A moment bootstrap for the ionic Hubbard model on the dimerized chain at n = 1

Spin-½ electrons move on an infinite one-dimensional lattice with sites A and B in each cell. Each cell's bonds, with the far end's cell offset in brackets, are of two types:
  α (strong): A–B, with t = 1
  β (weak): B–A(1), with t = 0.5
Each site has two bonds.

  H = −Σ_bonds t T_ij + Σ_sites [(U/2) q_i² + ε q_i],

with T_ij = Σ_σ (c†_iσ c_jσ + h.c.) and q_i = n_i − 1. Here U = 12; ε = 1 on A; ε = −1 on B. There is n = 1 electron per site, and e is the ground-state energy per site. Which families of operators raise the lower bound on e most?

Bounds on e are rounded outwards (lower ones down, upper ones up). Gaps and percentages come from the rounded bounds.

For any operators O_a, the matrix ⟨O_a† O_b⟩ is positive semidefinite. The expectation values (moments) of a ground state averaged over the symmetries of H, particle–hole included, obey this. So the least energy of all symmetric moments that do, and that have the given density, is a lower bound, which a sum of squares certifies. Sites are named by position, so B1 is site B of cell 1. The equations of motion
  [c↑(A1), H] = −0.5 c↑(B0) + c↑(A1) + 12(n↓(A1) − ½) c↑(A1) − c↑(B1),
  [c↑(B0), H] = −[c↑(A0) + c↑(B0)] + 12(n↓(B0) − ½) c↑(B0) − 0.5 c↑(A1)
suggest which O to try.

Positive density matrices on single bonds, kept throughout, give e ≥ −0.362587. At that optimum the amplitudes g = ⟨c†_i↑ c_j↑⟩ around site A have Σg² = 2 × 0.228² ≈ 0.104, within Pauli's limit ⟨n↑⟩(1 − ⟨n↑⟩) = 0.491 × 0.509 ≈ 0.250. Operators are taken from windows: those of radius 0 to 4, counted in bonds, around the sites B0 A1 hold 2, 4, 6, 8 and 10 sites. Taking as O every c_i and c†_i in the largest window gains nothing at this precision. That optimum has Σg² = 2 × 0.228² ≈ 0.104. The site is empty, spin up, spin down or doubly occupied with probabilities 0.0369, 0.47175, 0.47175 and 0.0196, for which Cauchy–Schwarz allows 0.47175(√0.0369 + √0.0196)² ≈ 0.052, so no state has these moments. Adding b_iσ = (2n_i,−σ − 1)c_iσ gives −0.204758. With windows of radius 0, 1, 2, 3 and 4 this bound is −0.362587, −0.206761, −0.204808, −0.204759 and −0.204758.

Upper bounds come from trial states. Uncorrelated sites, filled at random so as to minimize just the on-site terms, have energy 0. A Hartree–Fock state (local spins up to 0.49, hardly any net spin) gives e ≤ −0.106700. Matrix-product states of bond dimension 16 and 40 give e ≤ −0.178304 and −0.178305. A gap is the distance from a lower bound to −0.178305, relative to the energy 0.178305 gained over the uncorrelated sites.

Each round now tries every remaining family and keeps the best. One-site operators fill the window of radius 4, and the others that of radius 3, which has 7 bonds. Here a pair i, j is a bond; a triple i, j, k is any three connected sites; l is two bonds from i; S is the spin. Adjoints and all spin components are included. The 4-site ρ is the density matrix of the sites A0 B0 A1 B1. A ground state also has ⟨[H, O]⟩ = 0, which is tried for number-conserving O of low degree whose equation needs no new moments. Each entry is the rise of the rounded lower bound, in percent of the distance 0.026453 from −0.204758 to the upper bound, and 0 stands for anything under 0.05.
family | new moments at first | round 1 | round 2 | round 3 | round 4 | round 5 | round 6
{n_i, n_i², S_i, c†_i c_j} | 118 | 0 | 0 | 0 | 0 | 0 | 0
{c_i c_i, c_i c_j} | 40 | 0 | 0 | 0 | 0 | 0 | 0
q_i c_j | 79 | 22.6 | 0.5 | 0.3 | 0.3 | 0.2 | kept
S_i c_j | 102 | 91.3 | kept | kept | kept | kept | kept
c†_i c_j c_j | 78 | 3.3 | 0.4 | 0.3 | 0.3 | kept | kept
q_i q_j | 9 | 0 | 0 | 0 | 0 | 0 | 0
S_i b_j | 102 | 86.0 | 5.3 | kept | kept | kept | kept
q_i q_j c_k | 175 | 0 | 0 | 0.1 | 0.2 | 0.2 | 0
c_i c_l | 16 | 0 | 0 | 0 | 0 | 0 | 0
4-site ρ | 483 | 89.2 | 3.0 | 0.4 | kept | kept | kept
⟨[H, O]⟩ = 0 | 0 | 0 | 1.8 | 0 | 0.1 | 0.1 | 0.2
Once S_i c_j is in, the gain from ⟨[H, O]⟩ = 0 grows from 0% to 1.8%. Most of what 4-site ρ offered in round 1 is also supplied by S_i c_j. Most of what S_i b_j offered in round 1 is also supplied by S_i c_j.

In the ladder each row adds to those above it. The last columns are some uncertified means at one optimum. Sums and limits use their unrounded values.
added | moments | largest matrix | seconds for this solve alone | lower bound | gap | q_i² on A | q_i² on B | T_ij on α | T_ij on β | S_i·S_j on β | Σg² | its Cauchy–Schwarz limit
bonds only | 18 | 4 | <0.1 | −0.362587 | 103% | 0.057 | 0.057 | 0.912 | 0.912 | −0.708 | 0.104 | 0.052
c_i | 29 | 10 | <0.1 | −0.362587 | 103% | 0.056 | 0.056 | 0.912 | 0.912 | −0.708 | 0.104 | 0.052
b_i | 55 | 20 | <0.1 | −0.204758 | 15% | 0.033 | 0.033 | 0.632 | 0.304 | −0.433 | 0.031 | 0.031
S_i c_j | 157 | 34 | <0.1 | −0.180598 | 1.3% | 0.030 | 0.030 | 0.638 | 0.136 | −0.123 | 0.027 | 0.029
S_i b_j | 326 | 48 | 0.2 | −0.179183 | 0.49% | 0.030 | 0.030 | 0.639 | 0.117 | −0.092 | 0.026 | 0.028
4-site ρ | 762 | 48 | 2 | −0.179066 | 0.43% | 0.030 | 0.030 | 0.640 | 0.116 | −0.089 | 0.026 | 0.028
c†_i c_j c_j | 886 | 62 | 2 | −0.178982 | 0.38% | 0.030 | 0.030 | 0.639 | 0.115 | −0.089 | 0.026 | 0.028
q_i c_j | 1042 | 76 | 3 | −0.178926 | 0.35% | 0.030 | 0.030 | 0.639 | 0.115 | −0.089 | 0.026 | 0.028
⟨[H, O]⟩ = 0 | 1042 | 76 | 2 | −0.178886 | 0.33% | 0.030 | 0.030 | 0.640 | 0.115 | −0.085 | 0.026 | 0.028
all the others at once | 1510 | 94 | 4 | −0.178874 | 0.32% | 0.030 | 0.030 | 0.640 | 0.114 | −0.084 | 0.026 | 0.028
A spin with two neighbours has Σ_j S_i·S_j ≥ −1. In the row 'b_i', site A holds a spin with probability 0.967, which allows −0.967, yet the sum is −1.118. The later rows respect this to 0.01 at that site.

From the bound −0.178886 after round 6, leaving out S_i c_j costs 0.000636; S_i b_j costs 0.000467; c_i costs 0.000248; b_i costs 0.000216; 4-site ρ costs 0.000144; c†_i c_j c_j costs 0.000085; q_i c_j costs 0.000065; ⟨[H, O]⟩ = 0 costs 0.000040.

Result: −0.178874 ≤ e ≤ −0.178305, a gap of 0.32%. The best mean-field energy found, −0.106700, is too high by 0.071605 to 0.072174.